Where Temple's bound loses for ¹Σ⁺, ³Σ⁺ and ³Π in OC¹²⁺ at R = 1 bohr

Two electrons move in the continuum around fixed nuclei: O and C are a distance R apart, where R = 1. In atomic units Ĥ = h₁ + h₂ + 1/r₁₂, with h = −∇²/2 − 8/r_O − 6/r_C. Energies omit the nuclear repulsion, 48/1 = 48. The point group is C∞v, of whose rotations about the z axis only multiples of 45° are used to sort the states. In each of the sectors ¹Σ⁺ (totally symmetric), ³Σ⁺ and ³Π (transforming like x), the levels are E₀ ≤ E₁ ≤ …, with each multiplet counted once. How is a trial function's residual spread over kinetic energy, and what does weighting it gain?

Bounds are rounded outwards (lower ones and ρ down, upper ones up), and gaps and percentages come from the printed numbers. Gaps, w and w·m are rounded up, and shares of ‖r‖² down.

Certified lower bounds on the levels of h include −38.048 (1σ), −26.149 (2σ), −15.247 (3σ), −13.969 (1π), −12.409 (4σ), −10.783 (2π) and −7.385 (3π). Their sums bound the levels of Ĥ, as the repulsion is positive. Bazley's projection, 1/r₁₂ ≥ (Q r₁₂ Q)⁻¹ with Q spanned by the pairs of 39 orbitals, restores part of it:

sector | some low configurations without repulsion | Bazley's E₀ ≥ | Bazley's E₁ ≥
¹Σ⁺ | (1σ)² −76.096, 1σ 2σ −64.197, 1σ 3σ −53.295 | −71.766 | −63.148
³Σ⁺ | 1σ 2σ −64.197, 1σ 3σ −53.295, 1σ 4σ −50.457 | −63.160 | −51.623
³Π | 1σ 1π −52.017, 1σ 2π −48.831, 1σ 3π −45.433 | −50.395 | −47.667

For a normalized ψ of K symmetrized correlated Gaussians, λ = ⟨Ĥ⟩ is an upper bound and r = (Ĥ − λ)ψ is the residual. If λ < ρ ≤ E₁, then (Ĥ − E₀)(Ĥ − ρ) ≥ 0, which gives Temple's E₀ ≥ λ − ‖r‖²/(ρ − λ). Even with half its kinetic energy, h is certified to stay above −79. So with T the electrons' kinetic energy and any s > 0, Ĥ + c ≥ (T + s)/2 for c = 158 + s/2. Dividing the product by Ĥ + c discounts the residual's short wavelengths, and gives the weighted bound E₀ ≥ λ − μ(ρ + c)/(ρ − λ) for a certified μ ≥ 2⟨r|(T + s)⁻¹|r⟩. Both norms are rounded up far enough to cover the rounding of λ.

Both norms come from m(t) = ⟨r|exp(−tT)|r⟩, in which kinetic energies above about 1/t are damped: ‖r‖² = m(0), and μ must be at least 2∫exp(−st)m(t)dt over t > 0. That integrand is convex, so trapezoids overestimate it, and any μ ≥ Σ w·m will do. The weight w is exp(−st) times the lengths of the intervals beside t, with 2/s for the unbounded one. Each sector's first table has m for several bases, and that sum for the largest, all rounded up. Its second compares some smaller bases' gaps with their error, estimated by the height δ of their λ above the best one.

¹Σ⁺ has ρ = −63.15, s = 50 and c = 183:

t | m, K = 8 | m, K = 32 | m, K = 128 | w | w·m
0 | 465 | 109 | 19.9 | 5.00×10⁻⁸ | 9.95×10⁻⁷
5×10⁻⁸ | not computed | not computed | 1.57 | 2.00×10⁻⁷ | 3.14×10⁻⁷
2×10⁻⁷ | not computed | not computed | 0.336 | 9.50×10⁻⁷ | 3.20×10⁻⁷
1×10⁻⁶ | not computed | 15.4 | 0.0779 | 4.80×10⁻⁶ | 3.74×10⁻⁷
5×10⁻⁶ | not computed | 4.12 | 0.0217 | 1.90×10⁻⁵ | 4.13×10⁻⁷
2×10⁻⁵ | 76.6 | 1.71 | 0.00732 | 9.50×10⁻⁵ | 6.96×10⁻⁷
0.0001 | 25.5 | 0.584 | 0.00223 | 0.000478 | 1.07×10⁻⁶
0.0005 | 7.58 | 0.154 | 0.000613 | 0.00186 | 1.15×10⁻⁶
0.002 | 2.00 | 0.0373 | 0.000151 | 0.00860 | 1.30×10⁻⁶
0.01 | 0.289 | 0.00568 | 1.57×10⁻⁵ | 0.0292 | 4.59×10⁻⁷

The sum is at most 7.10×10⁻⁶. With μ = 7.10×10⁻⁶ and λ = −71.214498 the gap is 7.10×10⁻⁶·119.85/8.064498 ≤ 0.000106, against Temple's 19.9/8.064498 ≤ 2.47. So E₀ ∈ [−71.214604, −71.214498].

K | λ | δ | ‖r‖² | μ | Temple gap/δ | weighted gap/δ
1 | −65.380 | 5.83 | 2330 | 10.1 | 179 | 93
2 | −69.848 | 1.37 | 2050 | 2.80 | 223 | 37
4 | −70.881 | 0.333 | 1400 | 0.726 | 544 | 34
8 | −71.181 | 0.0335 | 465 | 0.0688 | 1728 | 31

³Σ⁺ has ρ = −51.63, s = 50 and c = 183:

t | m, K = 16 | m, K = 64 | m, K = 256 | w | w·m
0 | 348 | 51.6 | 14.1 | 5.00×10⁻⁸ | 7.05×10⁻⁷
5×10⁻⁸ | not computed | not computed | 1.19 | 2.00×10⁻⁷ | 2.38×10⁻⁷
2×10⁻⁷ | not computed | not computed | 0.206 | 9.50×10⁻⁷ | 1.96×10⁻⁷
1×10⁻⁶ | not computed | 4.25 | 0.0455 | 4.80×10⁻⁶ | 2.19×10⁻⁷
5×10⁻⁶ | 152 | 1.20 | 0.0161 | 1.90×10⁻⁵ | 3.06×10⁻⁷
2×10⁻⁵ | 67.9 | 0.461 | 0.00705 | 9.50×10⁻⁵ | 6.70×10⁻⁷
0.0001 | 18.0 | 0.131 | 0.00256 | 0.000478 | 1.23×10⁻⁶
0.0005 | 4.17 | 0.0293 | 0.000758 | 0.00186 | 1.41×10⁻⁶
0.002 | 0.996 | 0.00813 | 0.000187 | 0.00860 | 1.61×10⁻⁶
0.01 | 0.176 | 0.00150 | 2.11×10⁻⁵ | 0.0292 | 6.17×10⁻⁷

The sum is at most 7.21×10⁻⁶. With μ = 7.21×10⁻⁶ and λ = −63.1000424 the gap is 7.21×10⁻⁶·131.37/11.4700424 ≤ 0.0000826, against Temple's 14.1/11.4700424 ≤ 1.23. So E₀ ∈ [−63.1001250, −63.1000424].

K | λ | δ | ‖r‖² | μ | Temple gap/δ | weighted gap/δ
2 | −59.442 | 3.66 | 1550 | 5.16 | 54 | 24
4 | −62.162 | 0.938 | 1210 | 1.60 | 122 | 21
8 | −62.922 | 0.178 | 749 | 0.331 | 373 | 22
16 | −63.080 | 0.0200 | 348 | 0.0412 | 1520 | 24
32 | −63.0980 | 0.00204 | 156 | 0.00458 | 6668 | 26

³Π has ρ = −47.67, s = 50 and c = 183 (its Gaussians also reach ³Φ, which Bazley's bound puts above −42.793):

t | m, K = 16 | m, K = 64 | m, K = 256 | w | w·m
0 | 259 | 58.2 | 19.8 | 2.00×10⁻⁷ | 3.96×10⁻⁶
2×10⁻⁷ | not computed | not computed | 1.24 | 1.00×10⁻⁶ | 1.24×10⁻⁶
1×10⁻⁶ | not computed | 8.71 | 0.248 | 4.80×10⁻⁶ | 1.20×10⁻⁶
5×10⁻⁶ | not computed | 2.32 | 0.0826 | 1.90×10⁻⁵ | 1.57×10⁻⁶
2×10⁻⁵ | 44.9 | 0.766 | 0.0364 | 9.50×10⁻⁵ | 3.46×10⁻⁶
0.0001 | 15.0 | 0.274 | 0.0145 | 0.000478 | 6.94×10⁻⁶
0.0005 | 4.65 | 0.0873 | 0.00541 | 0.00186 | 1.01×10⁻⁵
0.002 | 1.47 | 0.0249 | 0.00192 | 0.00860 | 1.66×10⁻⁵
0.01 | 0.314 | 0.00473 | 0.000378 | 0.0292 | 1.11×10⁻⁵

The sum is at most 5.62×10⁻⁵. With μ = 5.62×10⁻⁵ and λ = −50.33092 the gap is 5.62×10⁻⁵·135.33/2.66092 ≤ 0.00286, against Temple's 19.8/2.66092 ≤ 7.45. So E₀ ∈ [−50.33378, −50.33092].

K | λ | δ | ‖r‖² | μ | Temple gap/δ | weighted gap/δ
2 | −48.762 | 1.57 | 1160 | 2.10 | 677 | 166
4 | −49.787 | 0.544 | 838 | 0.664 | 728 | 78
8 | −50.175 | 0.156 | 521 | 0.236 | 1333 | 82
16 | −50.305 | 0.0259 | 259 | 0.0472 | 3795 | 94

At most 2.72 m(t) of ‖r‖² can lie at kinetic energies T < 1/t, so the rest lies higher. That share is shown for the largest basis, using a lower bound on its ‖r‖². The table also gives the factors by which the error and the two norms fall as K grows, and the enclosure's width relative to the ionization energy (the ion's ground energy, from a separate trial function, less this level's upper bound: −38.022 + 71.214 = 33.192 for ¹Σ⁺, −38.022 + 63.100 = 25.078 for ³Σ⁺, −38.022 + 50.330 = 12.308 for ³Π).

sector | share of ‖r‖² | K | δ falls by | μ by | ‖r‖² by | width | seconds for the largest basis
¹Σ⁺ | 1 − 2.72·1.57/19.8 ≥ 78% at T > 20000000 | 2 → 8 | 41 | 41 | 4.4 | 0.00032% | 16
³Σ⁺ | 1 − 2.72·1.19/14.0 ≥ 76% at T > 20000000 | 8 → 32 | 87 | 72 | 4.8 | 0.00033% | 51
³Π | 1 − 2.72·1.24/19.7 ≥ 82% at T > 5000000 | 4 → 16 | 21 | 14 | 3.2 | 0.023% | 74